Two-electron density-matrix bounds for quartet LiSi, (5e, 8o)

The bond length is set to 2.36 Å. H is the Coulomb Hamiltonian of 5 electrons in the 8 natural orbitals of a ⁴A₂ CASSCF/cc-pVTZ solution, with 6 inner orbitals (4 a₁, 1 b₁, 1 b₂) kept full. This finite model is defined by its integrals in double precision, and its lower bounds say nothing about the continuum.

Orbitals (C2v labels; outer means beyond the valence shells):
1 (a₁): Si 3sσ
2 (a₁): Si 3pσ
3 (b₁), 4 (b₂): Si 3pπ
5 (b₁), 6 (b₂): outer Si dπ
7 (a₁): outer Si dσ
8 (a₁): outer Si dδ

The determinant Φ with occupations |21110000⟩ and unpaired spins up lies at −296.3344 hartree. E is H's lowest quartet eigenvalue, in millihartree (mEh) from there, and −E will be called the correlation energy. How closely does each positivity condition bound E, and what does it forbid?

Energy bounds are rounded outwards (lower ones down, upper ones up). The gaps and percentages that follow come from the printed numbers, and are rounded down where marked ≥.

⟨H⟩ is linear in the one- and two-electron density matrices (the moments), so its minimum under conditions that every state obeys is a lower bound, here certified in interval arithmetic. The minimizing moments are called the optimum. With annihilators a, occupations n = a†a and their total N, ⟨B†B⟩ ≥ 0 for any linear combination B of monomials aa (D), a†a† (Q) or a†a (G). For aaa (T1) or a†aa (T2), the three-electron terms cancel in ⟨B†B + BB†⟩ ≥ 0. With S_z = S = 3/2, the sum rules are ⟨X(N↑ − 4)⟩ = ⟨X(N↓ − 1)⟩ = ⟨XS₊⟩ = 0 for X = 1 or a†a. They fix 6 ↑↑, 4 ↑↓ and 0 ↓↓ electron pairs, and 6, 28 and 21 hole pairs. The 876 distinct moments fill blocks of these sizes.
operators | A₁ | A₂ | B₁ | B₂
D, Q, ΔS_z = 0 | 24 | 8 | 16 | 16
D, Q, ΔS_z = ±1 | 8 | 4 | 8 | 8
G, ΔS_z = 0 | 48 | 16 | 32 | 32
G, ΔS_z = ±1 | 24 | 8 | 16 | 16
T1, ΔS_z = ±1/2 | 64 | 48 | 56 | 56
T1, ΔS_z = ±3/2 | 12 | 16 | 14 | 14
T2, ΔS_z = ±1/2 | 224 | 144 | 184 | 184
T2, ΔS_z = ±3/2 | 64 | 48 | 56 | 56

H couples Φ by V = 76 mEh to a function with occupations |11110001⟩ that lies Δ = 622 above it, so those two alone reach about Δ/2 − √(V² + Δ²/4) = −9.2. Full CI (144 ⁴A₂ functions) gives a state Ψ with the leading weights |21110000⟩ 0.941, |11110001⟩ 0.011, |11110010⟩ 0.010, |12011000⟩ 0.0072, |12100100⟩ 0.0072, |10211000⟩ 0.0059 and occupations 1.944, 0.996, 0.994, 0.994, 0.020, 0.020, 0.018, 0.014. Ψ proves E ≤ −48.6803 and is numerically exact, so a lower bound's gap to that is its own slack. Among cheaper upper bounds, CISD (59 functions) gives −47.70, CISDT (116 functions) gives −48.627 and CISDTQ (142 functions) gives −48.6803, with excitations counted by orbital occupations.

In the ladder, Pauli caps each spin orbital at one electron. An eigenvalue is the least value of a condition's mean square over B with coefficients of norm 1, and the last column has those below −10⁻⁵ of the next two conditions, at each optimum.
conditions | E ≥ | gap | gap over −E | seconds | eigenvalues
D | −759 | 710.3197 | 1459% | 0.5 | Q −1.4, G −4.4
D+Pauli | −376 | 327.3197 | 672% | 0.4 | Q −0.59, G −1.1
DQ | −138.3 | 89.6197 | 184% | 0.6 | G −0.29, T1 −0.17
DG | −51.10 | 2.4197 | 5.0% | 0.9 | Q −0.00017, T1 −0.0051
DQG | −51.10 | 2.4197 | 5.0% | 0.8 | T1 −0.0051, T2 −0.0073
DQG+T1 | −49.466 | 0.7857 | 1.6% | 1.5 | T2 −0.00063
DQG+T2 | −48.6881 | 0.0078 | 0.016% | 10 | –
DQG+T1+T2 | −48.6881 | 0.0078 | 0.016% | 12 | –

D alone lets orbital 1 [Si 3sσ] hold 2.35 electrons, and Pauli closes 54% of the D gap.

The D+Pauli optimum violates Q, for example on orbitals 3, 4 [Si 3pπ]. For B = a†₃↑a†₄↑, B†B = (1−n₃↑)(1−n₄↑) = 1 − n₃↑ − n₄↑ + n₃↑n₄↑ has the mean 0.002 in Ψ, but −0.592 in that optimum. In all, Q closes 73% of the D+Pauli gap. Imposing this inequality alone gives E ≥ −373, or 1.3% of the gain from Q. All of Q on these 2 orbitals gives E ≥ −373, or 1.3% of that gain.

The DQ optimum violates G, for example on orbitals 6 [outer Si dπ], 7 [outer Si dσ] and 8 [outer Si dδ]. Take B₁ = a†₆↑a₈↑ and B₂ = a†₆↑a₇↑.
rounded mean of | Ψ | DQ
B₁†B₁ = (1−n₆↑)n₈↑ = n₈↑ − n₆↑n₈↑ | 0.012 | −0.001
B₂†B₂ = (1−n₆↑)n₇↑ = n₇↑ − n₆↑n₇↑ | 0.014 | −0.005
B₁†B₂ = (1 − n₆↑)a†₈↑a₇↑ | 0.001 | 0.040
The last column's −0.005 for B₂ is already impossible, and the cross term makes it worse. For B = B₁ − B₂, ⟨B†B⟩ = −0.001 − 0.005 − 2×0.040 = −0.086, against 0.024 in Ψ. In all, G closes 97% of the DQ gap. Imposing this 2×2 block alone gives E ≥ −136.0, or 2.6% of the gain from G. All of G on these 3 orbitals gives E ≥ −135.4, or 3.3% of that gain.

Q adds next to nothing to DG.

The DQG optimum violates T1, for example on orbitals 1 [Si 3sσ], 2 [Si 3pσ], 3 [Si 3pπ] and 5 [outer Si dπ]. Take B₁ = a₃↑a₂↑a₁↓ and B₂ = a₅↑a₃↓a₃↑ (braces are anticommutators).
rounded mean of | Ψ | DQG
{B₁†, B₁} = n₁↓n₂↑n₃↑ + (1−n₁↓)(1−n₂↑)(1−n₃↑) = 1 − n₁↓ − n₂↑ − n₃↑ + n₁↓n₂↑ + n₁↓n₃↑ + n₂↑n₃↑ | 0.9412 | 0.9405
{B₂†, B₂} = n₃↑n₃↓n₅↑ + (1−n₃↑)(1−n₃↓)(1−n₅↑) | 0.0060 | 0.0031
{B₁†, B₂} = [n₃↑ + (1−n₃↑)]a†₁↓a†₂↑a₅↑a₃↓ = a†₁↓a†₂↑a₅↑a₃↓ | 0.0742 | 0.0749
In the last column the cross term's size exceeds the Cauchy–Schwarz limit √(0.9405×0.0031) = 0.0540. For B = B₁ − 9B₂, ⟨B†B + BB†⟩ = 0.9405 + 81×0.0031 − 18×0.0749 = −0.1566, against 0.0916 in Ψ. In all, T1 closes 68% of the DQG gap. Imposing this 2×2 block alone gives E ≥ −50.95, or 9.2% of the gain from T1. All of T1 on these 4 orbitals gives E ≥ −50.94, or 9.8% of that gain.

The DQG optimum violates T2, for example on orbitals 3, 4 [Si 3pπ] and 8 [outer Si dδ]. For B = a†₃↓a₈↑a₄↑, {B†, B} = (1−n₃↓)n₄↑n₈↑ + n₃↓(1−n₄↑)(1−n₈↑) = n₃↓ − n₃↓n₄↑ − n₃↓n₈↑ + n₄↑n₈↑ has the mean 0.002 in Ψ, but −0.002 in that optimum. In all, T2 closes 99.7% of the DQG gap. Imposing this inequality alone gives E ≥ −51.05, or 2.1% of the gain from T2. All of T2 on these 3 orbitals gives E ≥ −51.01, or 3.7% of that gain.

T2 closes 99.0% of the DQG+T1 gap. Its eigenvalue −0.00063 at that optimum belongs to B = 0.35 a†₅↑a₆↑a₃↑ − 0.30 a†₃↓a₄↓a₃↑ − 0.26 a†₆↑a₈↑a₂↑ − 0.24 a†₆↑a₇↑a₂↑ − 0.20 a†₂↓a₆↑a₁↓ + …

The optima's moments, here and above, are uncertified. In this selection, n with no arrow counts both spins, and S is an orbital's spin.
rounded mean of | Ψ | DQG+T1+T2 | DQG+T1 | DQG | DQ
n₁ | 1.944 | 1.944 | 1.942 | 1.938 | 1.853
n₂ | 0.996 | 0.996 | 0.995 | 0.996 | 0.985
n₃, n₄ | 0.994 | 0.994 | 0.993 | 0.994 | 0.940
n₅, n₆ | 0.020 | 0.020 | 0.021 | 0.022 | 0.083
n₇ | 0.018 | 0.018 | 0.019 | 0.020 | 0.066
n₈ | 0.014 | 0.014 | 0.015 | 0.015 | 0.051
a†₅↑a†₅↓a₁↓a₁↑ | −0.032 | −0.032 | −0.033 | −0.037 | −0.056
a†₇↑a†₇↓a₁↓a₁↑ | −0.032 | −0.032 | −0.033 | −0.037 | −0.058
a†₈↑a†₈↓a₁↓a₁↑ | −0.028 | −0.028 | −0.028 | −0.031 | −0.044
S₂·S₃ | 0.231 | 0.231 | 0.230 | 0.231 | 0.196
S₃·S₄ | 0.231 | 0.231 | 0.230 | 0.230 | 0.222

So −48.6881 ≤ E ≤ −48.6803. CISD provably holds at least 47.70/51.10 ≥ 93.3% of the correlation energy by DQG, and 47.70/48.6881 ≥ 97.9% by DQG+T1+T2.